Free fermions in disguise: an open chain of six spins with multi-spin terms

Each site has a spin ½ with Pauli matrices X, Y, Z, and a string is a product of these. Enclose the lowest eigenvalue E₀ of
  (a) H = −X₁ − Z₁X₂ − 2Z₁Z₂X₃ − Z₂Z₃X₄ − 2Z₄X₅ − 2Z₄Z₅X₆
  (b) H = −X₁ − Z₁X₂ − Z₁Z₂X₃ − Z₂Z₃X₄ − Z₄X₅ − Z₄Z₅X₆
  (c) H = −X₁ − 2Z₁X₂ − Z₁Z₂X₃ − Z₂Z₃X₄ − 2Z₄X₅ − 2Z₄Z₅X₆
  (d) H = −2X₁ − Z₁X₂ − 2Z₁Z₂X₃ − Z₂Z₃X₄ − Z₄X₅ − 2Z₄Z₅X₆

Bounds, including intermediate ones, are rounded outwards (lower ones down, upper ones up). Percentages come from the rounded numbers as printed.

(a) A sum Σ aP of mutually anticommuting strings squares to Σ a², so it is at least −√(Σ a²). Splitting the terms into such groups,
  −X₁ − Z₁X₂ − 2Z₁Z₂X₃ ≥ −√(1 + 1 + 4) = −√6
  −Z₂Z₃X₄ − 2Z₄X₅ − 2Z₄Z₅X₆ ≥ −√(1 + 4 + 4) = −3
and E₀ ≥ −3 − √6 ≥ −5.4495.

Among earlier terms, the j-th anticommutes with just those from number k on, where k = 1, 1, 2, 4, 4 for j = 2 to 6. As k never falls, the anticommutation graph is a unit interval graph, with no claw and no chordless cycle beyond triangles. By the theorem of Fendley and of Elman, Chapman and Flammia, the levels are then all the sums Σ ±ε, where the 1/ε² are the roots of Q(u), the sum over commuting subsets of terms of Π(−u·coefficient²). Let Qⱼ be Q for the first j terms. A subset either omits the j-th term or omits its neighbours. From Q₀ = 1,
  Q₁ = Q₀ − uQ₀ = 1 − u
  Q₂ = Q₁ − uQ₀ = 1 − 2u
  Q₃ = Q₂ − 4uQ₀ = 1 − 6u
  Q₄ = Q₃ − uQ₁ = 1 − 7u + u²
  Q₅ = Q₄ − 4uQ₃ = 1 − 11u + 25u²
  Q₆ = Q₅ − 4uQ₃ = 1 − 15u + 49u²
So x = ε² is a root of x² − 15x + 49:
  ε² = 15/2 − √29/2, so 2.192 < ε < 2.193
  ε² = 15/2 + √29/2, so 3.192 < ε < 3.193

Hence E₀ ≥ −2.193 − 3.193 = −5.386 and E₀ ≤ −5.384, with a gap of at least 4.384 to the next distinct level. Numerically (uncertified) E₀ ≈ −5.3852, so the first bound was 1.2% too low.

(b) Grouping the terms,
  −X₁ − Z₁X₂ − Z₁Z₂X₃ ≥ −√(1 + 1 + 1) = −√3
  −Z₂Z₃X₄ − Z₄X₅ − Z₄Z₅X₆ ≥ −√(1 + 1 + 1) = −√3
and E₀ ≥ −2√3 ≥ −3.4642.

From Q₀ = 1,
  Q₁ = Q₀ − uQ₀ = 1 − u
  Q₂ = Q₁ − uQ₀ = 1 − 2u
  Q₃ = Q₂ − uQ₀ = 1 − 3u
  Q₄ = Q₃ − uQ₁ = 1 − 4u + u²
  Q₅ = Q₄ − uQ₃ = 1 − 5u + 4u²
  Q₆ = Q₅ − uQ₃ = 1 − 6u + 7u²
So x = ε² is a root of x² − 6x + 7:
  ε² = 3 − √2, so 1.259 < ε < 1.26
  ε² = 3 + √2, so 2.101 < ε < 2.102

Hence E₀ ≥ −1.26 − 2.102 = −3.362 and E₀ ≤ −3.360, with a gap of at least 2.518 to the next distinct level. Numerically E₀ ≈ −3.3603, so the first bound was 3.1% too low.

(c) Grouping the terms,
  −X₁ − 2Z₁X₂ − Z₁Z₂X₃ ≥ −√(1 + 4 + 1) = −√6
  −Z₂Z₃X₄ − 2Z₄X₅ − 2Z₄Z₅X₆ ≥ −√(1 + 4 + 4) = −3
and E₀ ≥ −3 − √6 ≥ −5.4495.

From Q₀ = 1,
  Q₁ = Q₀ − uQ₀ = 1 − u
  Q₂ = Q₁ − 4uQ₀ = 1 − 5u
  Q₃ = Q₂ − uQ₀ = 1 − 6u
  Q₄ = Q₃ − uQ₁ = 1 − 7u + u²
  Q₅ = Q₄ − 4uQ₃ = 1 − 11u + 25u²
  Q₆ = Q₅ − 4uQ₃ = 1 − 15u + 49u²
So x = ε² is a root of x² − 15x + 49:
  ε² = 15/2 − √29/2, so 2.192 < ε < 2.193
  ε² = 15/2 + √29/2, so 3.192 < ε < 3.193

Hence E₀ ≥ −2.193 − 3.193 = −5.386 and E₀ ≤ −5.384, with a gap of at least 4.384 to the next distinct level. Numerically E₀ ≈ −5.3852, so the first bound was 1.2% too low.

(d) Grouping the terms,
  −2X₁ − Z₁X₂ − 2Z₁Z₂X₃ ≥ −√(4 + 1 + 4) = −3
  −Z₂Z₃X₄ − Z₄X₅ − 2Z₄Z₅X₆ ≥ −√(1 + 1 + 4) = −√6
and E₀ ≥ −3 − √6 ≥ −5.4495.

From Q₀ = 1,
  Q₁ = Q₀ − 4uQ₀ = 1 − 4u
  Q₂ = Q₁ − uQ₀ = 1 − 5u
  Q₃ = Q₂ − 4uQ₀ = 1 − 9u
  Q₄ = Q₃ − uQ₁ = 1 − 10u + 4u²
  Q₅ = Q₄ − uQ₃ = 1 − 11u + 13u²
  Q₆ = Q₅ − 4uQ₃ = 1 − 15u + 49u²
So x = ε² is a root of x² − 15x + 49:
  ε² = 15/2 − √29/2, so 2.192 < ε < 2.193
  ε² = 15/2 + √29/2, so 3.192 < ε < 3.193

Hence E₀ ≥ −2.193 − 3.193 = −5.386 and E₀ ≤ −5.384, with a gap of at least 4.384 to the next distinct level. Numerically E₀ ≈ −5.3852, so the first bound was 1.2% too low.